Order of two Bloch levels at X in a rectangular lattice with plane group p2mm

A particle in the infinite continuum has H = −∇² + V, with

V = −0.3 C₁ − 0.2 C₂ + 0.2 C₃
C₁ = cos x
C₂ = cos y
C₃ = cos x cos y

The coordinates are the phases bᵢ·r of the cell's reciprocal basis, so ∇² = ∂x² + 2∂y², with energies in units of ħ²b₁²/2m. Reciprocal vectors G = (h, j) have integer entries, and |G|² = h² + 2j².

At Bloch vector k = (1/2, 0), sector A is even under (x, y) → (−x, y) and (x, −y). Sector B is even under (x, −y), and odd under (−x, y). Bound their lowest levels, E_A and E_B, and Δ = E_B − E_A.

Bounds are rounded outwards (lower ones down, upper ones up). Percentages, and bounds on Δ for this V, come from the printed numbers.

Term by term V ≥ −(0.3×1 + 0.2×1 + 0.2×1) = −0.7, and subdividing the cell proves V ≥ v = −0.301.

Sector A has symmetrized waves of kinetic energy 0.25, 2.25, 2.25, …, of which six are needed.

function | kinetic energy t | mean square
f₁ = cos(x/2) | 0.25 | 1/2
f₂ = cos(3x/2) | 2.25 | 1/2
f₃ = cos(x/2) cos y | 2.25 | 1/4
f₄ = cos(3x/2) cos y | 4.25 | 1/4
f₅ = cos(5x/2) | 6.25 | 1/2
f₆ = cos(5x/2) cos y | 8.25 | 1/4

C₁f₁ = (1/2) f₁ + (1/2) f₂
C₂f₁ = f₃
C₃f₁ = (1/2) f₃ + (1/2) f₄
Vf₁ = −0.15 f₁ − 0.15 f₂ − 0.1 f₃ + 0.1 f₄
C₁f₂ = (1/2) f₁ + (1/2) f₅
C₂f₂ = f₄
C₃f₂ = (1/2) f₃ + (1/2) f₆
Vf₂ = −0.15 f₁ + 0.1 f₃ − 0.2 f₄ − 0.15 f₅ + 0.1 f₆

So f₁ has energy θ = 0.25 − 0.15 = 0.1, and squared couplings (after normalization) w₂ = 0.15² = 0.0225, w₃ = 0.1²/2 = 0.005 and w₄ = 0.1²/2 = 0.005. Orthogonal to f₁ and f₂, H ≥ t + v ≥ 2.25 − 0.301 = 1.949. So E = 0.0862 is a lower bound if the Schur complement of H − E on f₁ and f₂ is nonnegative. Each other function lowers that by at most the product of its couplings over t + v − E, which leaves 1/2 × [[a, b], [b, c]], with
a = 0.0138 − 0.005/1.8628 − 0.005/3.8628 ≥ 0.00982
c = 2.1638 − 0.005/1.8628 − 0.02/3.8628 − 0.0225/5.8628 − 0.005/7.8628 ≥ 2.15146
|b| = |−0.15 + 0.005/1.8628 + 0.01/3.8628| ≤ 0.14473
As a > 0 and ac ≥ b², E_A ≥ 0.0862. From above, f₁ + u f₂ has energy (0.1 − 0.3 u + 2.25 u²)/(1 + u²), and u = 0.069 gives E_A ≤ 0.0896.

Sector B starts at t = 0.25, 2.25, 2.25, …, of which six are needed.

function | t | mean square
g₁ = sin(x/2) | 0.25 | 1/2
g₂ = sin(3x/2) | 2.25 | 1/2
g₃ = sin(x/2) cos y | 2.25 | 1/4
g₄ = sin(3x/2) cos y | 4.25 | 1/4
g₅ = sin(x/2) cos 2y | 8.25 | 1/4
g₆ = sin(3x/2) cos 2y | 10.25 | 1/4

C₁g₁ = −(1/2) g₁ + (1/2) g₂
C₂g₁ = g₃
C₃g₁ = −(1/2) g₃ + (1/2) g₄
Vg₁ = 0.15 g₁ − 0.15 g₂ − 0.3 g₃ + 0.1 g₄
C₁g₃ = −(1/2) g₃ + (1/2) g₄
C₂g₃ = (1/2) g₁ + (1/2) g₅
C₃g₃ = −(1/4) g₁ + (1/4) g₂ − (1/4) g₅ + (1/4) g₆
Vg₃ = −0.15 g₁ + 0.05 g₂ + 0.15 g₃ − 0.15 g₄ − 0.15 g₅ + 0.05 g₆

Here θ = 0.25 + 0.15 = 0.4, and w₂ = 0.15² = 0.0225, w₃ = 0.3²/2 = 0.045 and w₄ = 0.1²/2 = 0.005. Keeping g₁ and g₃, with E = 0.3641 below 2.25 − 0.301:
a = 0.0359 − 0.0225/1.5849 − 0.005/3.5849 ≥ 0.0203
c = 1.01795 − 0.0025/1.5849 − 0.01125/3.5849 − 0.01125/7.5849 − 0.00125/9.5849 ≥ 1.01162
|b| = |−0.15 + 0.0075/1.5849 + 0.0075/3.5849| ≤ 0.14318
As a > 0 and ac ≥ b², E_B ≥ 0.3641. From above, g₁ + u g₃ has energy (0.4 − 0.3 u + 1.2 u²)/(1 + 0.5 u²), and u = 0.15 gives E_B ≤ 0.3778.

So far 0.2745 ≤ Δ ≤ 0.2916, which already puts A lower. Now let P project on a sector's n functions of least kinetic energy, listed above or not. Ritz's upper bound ignores the rest. Schur's lower bound keeps the couplings to them, but lowers V to −0.301 among them. Aronszajn's lowers W = V + 0.301 ≥ 0 to WP(PWP)⁻¹PW, and also bounds the second level, which Temple's inequality needs.

sector | n | Ritz (upper) | Schur | Aronszajn | Temple | (upper − best lower)/splitting | time
A | 1 | 0.100 | 0.083 | 0.085 | 0.082 | 5.4% | 3 ms
A | 3 | 0.08745 | 0.08660 | 0.08663 | 0.08579 | 0.29% | 3 ms
A | 7 | 0.08665930 | 0.08665842 | 0.08665844 | 0.08665490 | 0.00031% | 3 ms
B | 1 | 0.400 | 0.356 | 0.360 | 0.353 | 14% | 3 ms
B | 3 | 0.36705 | 0.36643 | 0.36644 | 0.36576 | 0.22% | 3 ms
B | 7 | 0.3664776 | 0.3664739 | 0.3664740 | 0.3664588 | 0.0013% | 3 ms

Hence 0.27981470 ≤ Δ ≤ 0.27981916, and A is lower. Among all the levels at this k (uncertified), E_A is band 1 and E_B is band 2.

First-order perturbation theory gives Δ = 0.3. Second order gives 0.1 − 0.0275/2 − 0.005/4 ≈ 0.0850 for A, which is provably too low, by about 0.59% of |Δ|. For B it gives 0.4 − 0.0675/2 − 0.005/4 ≈ 0.3650, which is provably too low, by about 0.53% of |Δ|.

With λV in place of V, the two unrounded second-order sums predict Δ ≈ 0.3 λ − 0.02 λ².

λ | predicted | certified Δ
−1 | −0.320 | [−0.319, −0.318]
0.25 | 0.0738 | [0.0737, 0.0738]
0.5 | 0.145 | [0.144, 0.145]
1 | 0.280 | [0.279, 0.280]
2 | 0.520 | [0.521, 0.522]
4 | 0.880 | [0.914, 0.915]